A particle in a polyiamond of eleven triangles

·· ·· ▲A ▼B ·· ··
·· ▲C ▼D ▲E ▼F ▲G
▲H ▼I ▲J ▼K ·· ··

These equilateral triangles of side 1 are joined along their common edges. Bound the lowest eigenvalue λ₁ of the continuum −∇² with hard walls. Which corners limit the accuracy?

Bounds are rounded outwards (lower ones down, upper ones up), and the tabulated levels μ are rounded down. Gaps come from the printed bounds.

The area is 11√3/4, so Faber–Krahn gives λ₁ ≥ 3.814. Along the three lattice directions, chord lengths ℓ are at most (3, 3, 2) in C and D; (3, 2, 2) in E and I; (2, 2, 2) in J and K. Each chord costs at least π²/ℓ², |∇ψ|² is 2/3 of the three squared derivatives' sum, and no triangle, listed or not, has a smaller Σ1/ℓ² than the first, so λ₁ ≥ (2π²/3)(1/9 + 1/9 + 1/4) ≥ 3.107.

Crouzeix–Raviart functions are linear on each triangle and match only at edge midpoints. Their lowest level μ obeys μu = 16u − 4s, where s sums u over the other edges of an edge's two triangles. By Collatz–Wielandt, the largest s/u for any positive u on the 11 inner edges bounds μ from below:

edge | u | s | s/u ≤
AB | 24 | 67 | 2.792
AD | 67 | 24 + 74 + 95 = 193 | 2.881
CD | 74 | 67 + 52 + 95 = 214 | 2.892
CI | 52 | 74 + 33 + 43 = 150 | 2.885
DE | 95 | 67 + 74 + 65 + 69 = 275 | 2.895
EF | 65 | 95 + 69 + 23 = 187 | 2.877
EK | 69 | 95 + 65 + 39 = 199 | 2.885
FG | 23 | 65 | 2.827
HI | 33 | 52 + 43 = 95 | 2.879
IJ | 43 | 52 + 33 + 39 = 124 | 2.884
JK | 39 | 69 + 43 = 112 | 2.872

So μ ≥ 16 − 4×55/19 = 84/19, from DE. Liu's bound 1/λ₁ ≤ 1/μ + (0.1893h)² allows for what such functions miss on triangles of side h. With h = 1 it gives λ₁ ≥ 3.816. From above, take a continuous piecewise linear ψ with these values on the lattice with h = 1/2, where dots lie on the wall:

             ·   ·   ·
           ·   2   ·
         ·   7   ·   ·   ·
       ·  13  14   7   2   ·
     ·  12  18  12   ·   ·   ·
   ·   6  11  10   ·
 ·   ·   ·   ·   ·

With Σψ² = 1340 and Σψψ′ = 2701 over neighbouring pairs, λ₁ ≤ 32(4020 − 2701)/(4020 + 2701) ≤ 6.281. On finer meshes, the same two methods give:

h | edges | μ | lower | upper | gap/upper | time
1/2 | 55 | 5.1437 | 4.917 | 6.273 | 22% | 6 ms
1/4 | 242 | 5.389 | 5.324 | 5.751 | 7.4% | 10 ms
1/8 | 1012 | 5.476 | 5.459 | 5.602 | 2.6% | 20 ms
1/16 | 4136 | 5.5084 | 5.504 | 5.555 | 0.92% | 0.1 s (also bounding λ₂ to λ₅)

The finest mesh also proves λ₂ ≥ ρ = 11.5. For a normalized trial state u of energy Λ < ρ and a field σ with div σ = −Λu, let η² = ∫|σ − ∇u|². Lehmann–Goerisch gives 1/λ₁ ≤ 1/Λ + ρη²/(Λ²(ρ − Λ)).

degree | triangles | η² | lower | upper Λ | gap/upper | time
2 | 44 | 0.080 | 5.43 | 5.59 | 2.9% | 7 ms
4 | 44 | 0.019 | 5.504 | 5.541 | 0.67% | 10 ms
2 | 92, graded | 0.017 | 5.512 | 5.545 | 0.60% | 10 ms
4 | 140, graded | 9.24×10⁻⁵ | 5.52893 | 5.5291172 | 0.0034% | 20 ms

At a corner of angle θ, ψ grows as r to the power 180°/θ. With degree 4 and no grading, the small triangles that touch singular corners hold these shares of η²:

corner shared by | angle | exponent | share
ABDEF | 300° | 3/5 | 90.0%
EFGK | 240° | 3/4 | 9.4%
JK | 120° | 3/2 | 0.2%
the other two together | – | – | 0.1%

The rest of the mesh holds 0.3%.